Proving the ground-state spin of a dimer of face-sharing t₂g ions with five electrons as Hund's coupling varies

The cluster has six orbitals and five electrons, with model parameters in eV:
- ion A: orbitals a, e and e′ at ε = 0, with a raised by 1; U = 4, J = 0.8
- ion B: orbitals a, e and e′ at ε = −0.5, with a raised by 1; U = 4, J = 0.8
Each atom has Σ εᵢnᵢ + U Σ nᵢ↑nᵢ↓, plus Kanamori's (U − 5J/2)nᵢnⱼ − 2J Sᵢ·Sⱼ + J(c†ᵢ↑c†ᵢ↓cⱼ↓cⱼ↑ + h.c.) for each pair of its orbitals. The hopping −t Σσ (c†ᵢσ cⱼσ + h.c.) has t = 1.4 for A(a)–B(a); t = −0.35 for A(e)–B(e) and A(e′)–B(e′).

Let H(λ) be this Hamiltonian with J multiplied by λ. E(S) is the finite model's lowest energy with five electrons and total spin S. Which spin is lowest at each point of 0.2 ≤ λ ≤ 0.8?

Lower bounds are rounded down, intervals where the spin is proved are rounded inwards, and those that contain a crossing outwards. Percentages come from the printed intervals.

Values on a grid prove nothing in between, but each E is a minimum of functions linear in λ, and so is concave. It therefore lies above the chord through any two lower bounds, between their points, and below the straight line ⟨H(λ)⟩ of any one trial state, whose slope is that state's energy of the J terms per unit λ. The lower bounds below come from verified Cholesky factorizations (the numbers of multiplets are 210 for S = 1/2, 84 for S = 3/2 and six for S = 5/2; 0.2 s in all), and the lines from the lowest state at each point, rounded upwards.

λ | E(1/2) ≥ | line above E(1/2) | E(3/2) ≥ | line above E(3/2) | E(5/2) ≥ | line above E(5/2)
0.2 | 12.1929 | 13.8527 − 8.2986λ | 12.2854 | 14.103 − 9.0875λ | 12.4078 | 14.3279 − 9.5999λ
0.35 | 10.9112 | 13.9675 − 8.7321λ | 10.9130 | 14.1343 − 9.2034λ | 10.9678 | 14.3279 − 9.5999λ
0.354 | 10.8762 | 13.9702 − 8.7397λ | 10.8762 | 14.1352 − 9.2059λ | 10.9294 | 14.3279 − 9.5999λ
0.5 | 9.5836 | 14.0584 − 8.9495λ | 9.5261 | 14.1683 − 9.2843λ | 9.5278 | 14.3279 − 9.5999λ
0.8 | 6.8601 | 14.204 − 9.1796λ | 6.7238 | 14.2338 − 9.3873λ | 6.6478 | 14.3279 − 9.5999λ

The lines above E(1/2) from λ = 0.2 and 0.35 meet at λ ≈ 0.26482, at a height of 11.6551. The nearest rival chord, under E(3/2), is at 11.6923 there and clears both ends too, so S = 1/2 on that whole interval. Between λ = 0.5 and 0.8, the chord under E(5/2) minus the line 14.1683 − 9.2843λ above E(3/2) goes from 0.00165 to −0.09306, which gives S = 3/2 from 0.5 up to 0.5052. Between λ = 0.8 and 0.5, the chord under E(3/2) minus the line 14.3279 − 9.5999λ above E(5/2) goes from 0.07582 to −0.00185, which gives S = 5/2 from 0.8 down to 0.5072. The points were chosen one at a time, each near the middle of a long stretch that was still open. Using every interval's chords and the lines from its two ends, they decide this much:

point added | proved | share of the range left open
0.2 and 0.8 | S = 1/2 on (0.2, 0.295); S = 5/2 on (0.571, 0.8) | 46%
0.5 | S = 1/2 on (0.2, 0.302); S = 3/2 on (0.403, 0.505); S = 5/2 on (0.508, 0.8) | 17%
0.35 | S = 1/2 on (0.2, 0.3533); S = 3/2 on (0.3555, 0.5052); S = 5/2 on (0.5072, 0.8) | 0.70%
0.354 | S = 1/2 on (0.2, 0.3537); S = 3/2 on (0.3544, 0.5052); S = 5/2 on (0.5072, 0.8) | 0.45%

The doublet and the quartet cross somewhere in 0.3537 ≤ λ ≤ 0.3544. At λ = 0.354 their lines' slopes are −8.7397 and −9.2059, so raising λ favours the quartet. The quartet and the sextet cross somewhere in 0.5052 ≤ λ ≤ 0.5072. At λ = 0.5 their lines' slopes are −9.2843 and −9.5999, so raising λ favours the sextet.